A polyomino of 13 squares in the magnetic field B = 1.5

■ ■ ■ ■ ·
■ ■ ■ ■ ·
■ ■ ■ ■ ■

These unit squares have the origin at the picture's lower left corner. Bound the lowest eigenvalue λ₁ of the continuum (−i∇ − A)², with curl A = B and hard walls.

Bounds, including that on |A|, are rounded outwards (lower ones down, upper ones up). Percentages come from the printed bounds.

The flux is 1.5×13/2π = 3.10 quanta. Take A = B(−0.8y + 1.2, 0.2x − 0.5).

hull corner | A/B | squared
(0, 0) | (1.2, −0.5) | 1.69
(5, 0) | (1.2, 0.5) | 1.69
(5, 1) | (0.4, 0.5) | 0.41
(4, 3) | (−1.2, 0.3) | 1.53
(0, 3) | (−1.2, −0.5) | 1.69

So |A| ≤ 1.3B, and by the triangle inequality no √λₙ moves faster than 1.3 per unit of B. If the bound so carried for level n exceeds Ritz value n − 1, Lehmann–Goerisch restores tight lower bounds below n. Each step thus spends at least one level. At B = 0, where Lehmann–Goerisch starts the chain from Liu's bound on a higher level, 1.7044 ≤ λ₁ ≤ 1.7045. Each row carries one bound to the next field, checks it against the Ritz value below it, and encloses λ₁ there.

at the old B | new B | carried bound | Ritz | λ₁
λ₂₀ ≥ 24.70 | 0.11 | (√24.70 − 0.143)² ≥ 23.29 | λ₁₉ ≤ 23.11 | 1.706 to 1.707
λ₁₈ ≥ 22.87 | 0.31 | (√22.87 − 0.26)² ≥ 20.45 | λ₁₇ ≤ 20.31 | 1.722 to 1.723
λ₁₆ ≥ 20.05 | 0.43 | (√20.05 − 0.156)² ≥ 18.67 | λ₁₅ ≤ 18.60 | 1.738 to 1.739
λ₁₄ ≥ 18.24 | 0.51 | (√18.24 − 0.104)² ≥ 17.36 | λ₁₃ ≤ 17.18 | 1.752 to 1.753
λ₁₃ ≥ 17.15 | 0.59 | (√17.15 − 0.104)² ≥ 16.29 | λ₁₂ ≤ 16.14 | 1.768 to 1.769
λ₁₂ ≥ 16.12 | 0.79 | (√16.12 − 0.26)² ≥ 14.09 | λ₁₁ ≤ 13.99 | 1.818 to 1.819
λ₁₁ ≥ 13.95 | 0.86 | (√13.95 − 0.091)² ≥ 13.27 | λ₁₀ ≤ 13.13 | 1.839 to 1.840
λ₁₀ ≥ 13.12 | 0.97 | (√13.12 − 0.143)² ≥ 12.10 | λ₉ ≤ 12.03 | 1.875 to 1.876
λ₉ ≥ 11.99 | 1.04 | (√11.99 − 0.091)² ≥ 11.36 | λ₈ ≤ 11.32 | 1.900 to 1.901
λ₈ ≥ 11.29 | 1.1 | (√11.29 − 0.078)² ≥ 10.77 | λ₇ ≤ 10.71 | 1.923 to 1.924
λ₇ ≥ 10.62 | 1.39 | (√10.62 − 0.377)² ≥ 8.304 | λ₆ ≤ 8.229 | 2.050 to 2.051
λ₆ ≥ 8.220 | 1.45 | (√8.220 − 0.078)² ≥ 7.778 | λ₅ ≤ 7.688 | 2.080 to 2.081
λ₅ ≥ 7.667 | 1.5 | (√7.667 − 0.065)² ≥ 7.311 | λ₄ ≤ 6.294 | 2.10557 to 2.10559

After 13 steps with 901 quintic functions (2.1 s), 2.10557 ≤ λ₁ ≤ 2.10559, a width of 0.0050% of the magnetic shift, which is about 2.10559 − 1.7044 = 0.40119. Also 3.264 ≤ λ₂ ≤ 3.265 and 5.045 ≤ λ₃ ≤ 5.046. The Landau bound λ₁ ≥ B reaches 71% of λ₁, and the diamagnetic bound, which is the field-free 1.7044, reaches 81%. Uncertified, the field-free state has the position covariance C ≈ [0.532, −0.006; −0.006, 0.295], so its shift B² det C/tr C ≈ 0.427 in the best linear gauge is 1.06 times the true one.